Saturation field of competing exchange on the frustrated bilayer kagome lattice, J = (0.5, −1, 0.4)

Spins 1/2 sit on the infinite frustrated bilayer kagome lattice. Its 2D cell has six sites (A1 to A6), and A3(−1,1) is A3 shifted by (−1,1) cells. Each cell's 27 bonds form three symmetry classes:
class 1, J₁ = 0.5: A1–A3, A1–A3(−1,1), A1–A5, A1–A5(0,1), A2–A4, A2–A4(1,−1), A2–A6, A2–A6(1,0), A3–A5, A3–A5(1,0), A4–A6, A4–A6(0,1) (in a layer, making separate nets)
class 2, J₂ = −1: A1–A4, A2–A3, A5–A6 (rungs, making dimers)
class 3, J₃ = 0.4: A1–A2, A1–A2(−1,1), A1–A6, A1–A6(0,1), A2–A5, A2–A5(1,0), A3–A4, A3–A4(1,−1), A3–A6, A3–A6(1,0), A4–A5, A4–A5(0,1) (diagonals between the layers, making a connected net)
H = Σ J Sᵢ·Sⱼ − h Σ Sᶻᵢ counts each bond once, with ħ = 1. Bound h*, the least h at which the fully polarized state is a ground state.

Bounds are rounded outwards (lower ones down, upper ones up), and a tiny safety margin can shift even round values. Gaps come from the printed bounds.

Let p₁, p₂, p₃ average the singlet projector Π = 1/4 − S·S by class, and n average ν = 1/2 − Sᶻ. A cell's energy exceeds the polarized state's by −6p₁ + 3p₂ − 4.8 p₃ + 6hn. Since 0 ≤ Πᵢⱼ ≤ νᵢ + νⱼ, and the antiferromagnetic couplings sum to 3.6 at A1, h* ≤ 3.6.

Give a magnon, or one flipped spin, the amplitudes u = 1, −1, −1, 1, 0, 0 on A1, A2, A3, A4, A5, A6 in every cell. A bond's Π is then (Δu)²/2, and by class Σ(Δu)² is 8 × 1² + 4 × 2² = 24, 0 and 8 × 1² + 4 × 2² = 24. So h* ≥ (0.5 × 24 + 0.4 × 24)/(2 × 4) = 27/10 = 2.7.

A search for compact bound states of two, three or four magnons found none that beats one magnon.

Spread the coefficients of −6p₁ + 3p₂ − 4.8 p₃ + 6hn over a cluster to make an operator W, perhaps with added terms whose weights cancel over equivalent places. If W ≥ 0, then summing its symmetry copies shows that no state lies below the polarized one, so h* ≤ h. Here is one of 12 clusters tried with tuned weights, the best trade-off of bound and simplicity in its size range:
I, a tetrahedron: A1, A2, A4, A6
The table has the best h at which a search by Newton's method certified each, to 0.001, with the number of free weights in brackets.
cluster | sites | equal weights | tuned weights | added pair terms | added three-site terms | gap relative to 2.700 | seconds
I | 4 | 2.944 | 2.701 (3) | 2.701 (5) | 2.701 (6) | 0.037% | 0.2

At h = 2.71, number the sites of I from 1 to 4 and share out these weights evenly:
Π, class 1, total −6: −2.4 over 2–3, 3–4; −3.6 over 2–4
Π, class 2, total 3: 3 over 1–3
Π, class 3, total −4.8: −4.8 over 1–2, 1–4
ν, total 16.26: 3.6 over 1; 10.86 over 2, 4; 1.8 over 3
With 1 to 4 flipped spins, W's lowest levels are 0.0060, 1.0, 5.4, 16. Interval Cholesky factorization proves W ≥ 0.0059 outside the polarized state, where it vanishes, so h* ≤ 2.71. The table's 2.701 comes from a separate certificate at that h, with the weights tuned to seven decimals.

The best upper bound is the table's entry for I with tuned weights, whose certificate isn't printed. So 2.700 ≤ h* ≤ 2.701. The two sides are only 0.001 apart.